Replacing the long-range repulsion in the anion of hexatriene by a short-range lower bound

The neutral parent is C₆H₈, with the SMILES C=CC=CC=C. Its six carbons, numbered in that order, have one π orbital each, and the five bonds are 1–2–3–4–5–6. The Hamiltonian is H = −t Σ hᵢⱼ + U Σ nᵢ↑nᵢ↓ + Σ Vᵢⱼ(nᵢ − 1)(nⱼ − 1), where hᵢⱼ = Σσ (c†ᵢσ cⱼσ + h.c.) hops along a bond. Here t = 2.4 eV and U = 11.26 eV. The geometry is idealized as flat, with bonds of 1.4 Å and 120° angles; 1–2–3–4, 2–3–4–5 and 3–4–5–6 are trans. The last sum has each pair of atoms once. At r Å apart, Vᵢⱼ is Ohno's form U/√(1 + (Ur/14.4)²) rounded to 0.01 eV, which at the shortest distances gives 7.59 eV at 1.40 Å, 5.25 eV at 2.425 Å and 3.67 eV at 3.704 Å.

E₀ is the lowest energy of this finite Pariser–Parr–Pople model with seven π electrons. How much of the repulsion can a short-range model keep, while staying below it as an operator?

Bounds are rounded outwards (lower ones down, upper ones up), and the uniform repulsion W is rounded down. Errors come from the printed numbers.

Up to one-body terms the repulsion is ½Σᵢⱼ Vᵢⱼnᵢnⱼ, with Vᵢᵢ = U. Its rows for inequivalent atoms are:
atom 1: 11.26, 7.59, 5.25, 3.67, 2.87, 2.31
atom 2: 7.59, 11.26, 7.59, 5.25, 3.67, 2.87
atom 3: 5.25, 7.59, 11.26, 7.59, 5.25, 3.67

Put xᵢ = nᵢ − ρᵢ, with ρ = (1.28, 1.04, 1.18, 1.18, 1.04, 1.28) rounded from the symmetry-averaged density of H's numerical ground state, so that Σxᵢ = 0; all eigenvalues below are on such neutral vectors. If V − W is positive semidefinite on them, dropping ½x·(V − W)x can only lower the energy. This is Onsager's argument, and it leaves the repulsion W and a one-body potential. The simpler model's ground state, tried in the full H, also gives an upper bound. A uniform on-site W can be as large as V's least eigenvalue, 2.453 eV, whose charge pattern is (0.15, −0.40, 0.57, −0.57, 0.40, −0.15). With W = 2.45 eV, the dropped term's mean in H's numerical ground state is spread over V's eigenvectors as follows.

eigenvalue v | ⟨x²⟩ along it | ½(v − 2.45)⟨x²⟩
2.453 | 0.7879 | 0.001
2.792 | 0.6398 | 0.109
3.979 | 0.4893 | 0.374
7.295 | 0.2748 | 0.666
13.778 | 0.1198 | 0.679

A small semidefinite program then chooses, for each of three ranges, a W that is positive semidefinite on neutral vectors and makes that mean nearly least, and V − W ⪰ 0 is checked exactly after rounding. The table has one entry of each symmetry class where some W isn't 0.

atom or pair | V | W on-site | W up to one bond | W up to two bonds
1 | 11.26 | 5.15 | 6.81 | 8.95
2 | 11.26 | 1.35 | 7.20 | 7.59
3 | 11.26 | 2.63 | 2.77 | 6.06
1–2 | 7.59 | 0 | 3.82 | 4.72
2–3 | 7.59 | 0 | 1.67 | 3.16
3–4 | 7.59 | 0 | 0.29 | 2.39
1–3 | 5.25 | 0 | 0 | 1.58
2–4 | 5.25 | 0 | 0 | 0.82

Each interacting model's energy is certified by Cholesky factorization in every spin sector, in about 0.04 s. The best determinant found gives −1.312 eV, which is 0.527 eV above the last row's upper bound. Errors are measured from that bound, as shares of this correlation energy.

W | largest eigenvalue of V − W | dropped term's mean in H's state | Σ⟨nᵢ↑nᵢ↓⟩ in the simpler model | E₀ ≥ | E₀ ≤ | lower bound's error
none (Hartree) | 13.78 | 4.661 | 2.01 | −7.101 | −0.967 | 998%
uniform on-site | 11.33 | 1.829 | 1.83 | −3.910 | −1.496 | 393%
on-site | 10.72 | 1.422 | 1.79 | −3.436 | −1.592 | 303%
up to one bond | 3.70 | 0.817 | 1.80 | −2.701 | −1.790 | 164%
up to two bonds | 0.28 | 0.066 | 1.77 | −1.906 | −1.838 | 13%
all of V | 0.00 | 0.000 | 1.77 | −1.840 | −1.839 | –

Cutting V off in the fluctuations x, while keeping the one-body potential, isn't safe. Taking U alone or U and the bonds' Vᵢⱼ as W leaves least eigenvalues of −8.81 and −8.25 eV in V − W, and gives energies of about 4.438 and −3.047 eV, the first of which is above E₀.